Stark shift of 2-pyranone at 5 kV/cm

Treat 2-pyranone (SMILES O=c1cccco1) as a rigid rotor with principal axes a, b and c, ignoring nuclear spin. Its calculated dipole (B3LYP/def2-SVPD) is 4.74 D along the a axis and 0.85 D along the b axis. With no angular momentum about the field, a state is a function of the field's direction n = (x, y, z) in the frame (a, b, c). In GHz, with its rounded rotational constants, a coupling of 0.5034 per D·kV/cm and L = −i n×∇ on the unit sphere,

H = 5.69 L_x² + 2.86 L_y² + 1.9 L_z² − 11.9x − 2.1y.

Bound its lowest eigenvalue E, and how well 5 kV/cm orients the dipole. All claims are about this model, not about experiment.

Bounds, including derived ones and any figure marked "at least", are rounded outwards (lower ones down, upper ones up), and the field term's minimum is rounded down. Gaps and percentages come from the printed bounds.

The field term alone gives E ≥ −12.0839. To use the kinetic energy, take Barta's bound E ≥ min Hψ/ψ with ψ = exp(k·n). The linear part of this local energy is (4.76k_x − 11.9)x + (7.59k_y − 2.1)y, when k_z = 0, and the rest is −5.69(n×k)_x² − 2.86(n×k)_y² − 1.9(n×k)_z². Cancelling the linear part, with k ≈ (2.5, 0.277, 0), proves E ≥ −18.4, worse than before. The better choice k = (1.2, 0.16, 0) has

Hψ/ψ ≈ −6.188x − 0.8856y − 0.0486x² + 0.7296xy − 2.736y² − 4.2641z².

Add 4.265(x² + y² + z² − 1), which is zero, and complete the squares:

4.216(x + 0.08652y − 0.7338)² + 1.497(y − 0.1169)² + 0.000936z² − 6.5559.

Done in exact fractions, this gives E ≥ −6.556.

From above, k = (1.5, 0.2, 0) has |⟨n⟩| = coth 2|k| − 1/(2|k|) = 0.674303, with |k| = 1.51327, and energy (0.674303/1.51327)(2.38·1.5² + 3.795·0.2² − 11.9·1.5 − 2.1·0.2). Hence E ≤ −5.687.

For a convergent ladder, keep the spherical harmonics up to J, and within the rest replace the field term by its minimum, about −12.0839. That lowers H and leaves only shell J + 1 coupled; higher shells lie above 1.9(J + 2)(J + 3) − 12.0839. At J = 0 the coupled levels solve E = −11.9²/[3(−7.32 − E)] − 2.1²/[3(−4.49 − E)], the rest of shell 1 lies at −3.53, and the bound is the least of all these.

J | lower | Ritz (upper) | gap/|E| | time
0 | −12 | 0 | 210% | 5 ms
1 | −6.8 | −4.9 | 33% | 4 ms
2 | −5.753 | −5.682 | 1.2% | 5 ms
3 | −5.7275 | −5.7261 | 0.024% | 5 ms
4 | −5.727132 | −5.727120 | 0.00021% | 6 ms
5 | −5.7271299 | −5.7271298 | 1.7×10⁻⁶% | 9 ms

So the exponentials miss E by 14% from below and 0.70% from above, and the ladder passes them at J = 2 and J = 3. Second-order perturbation theory, −(11.9²/4.76 + 2.1²/7.59)/3 = −10.11, is too low by at least 4.3. Harmonic libration about the field, with quanta 6.776 and 8.437, gives half their sum less 12.0839, or −4.477, too high by at least 1.2. Taken alone, the dipole along a gives [−5.6344, −5.6343] and the dipole along b gives [−0.19033, −0.19032]; their sum is too low by at least 0.097.

E is concave in the field, and its slope against the relative field is −√(11.9² + 2.1²)⟨cos⟩, for the angle between dipole and field. At 4.95 and 5.05 kV/cm it is at least −5.64504 and −5.80944, against at most −5.72712 midway. So (−5.64504 + 5.72712)/0.01 ≤ √(11.9² + 2.1²)⟨cos⟩ ≤ (−5.72712 + 5.80944)/0.01, and for 2-pyranone ⟨cos⟩ lies in [0.6792, 0.6813]. The last Ritz state has ⟨n⟩ = (0.675, 0.088, 0), uncertified, for a dipole along (0.985, 0.174, 0). The next eigenvalue of this H, 4.76 above E without a field, lies in [4.500839, 4.500841] by the last row's matrices, which is 10.2279 to 10.2280 above it.

Gaps and ratios use the printed bounds unless stated. Intermediate decimals and uncertified values are each rounded from full precision. The comparisons with E use the table's best bounds, which are tighter than the worked exponentials'.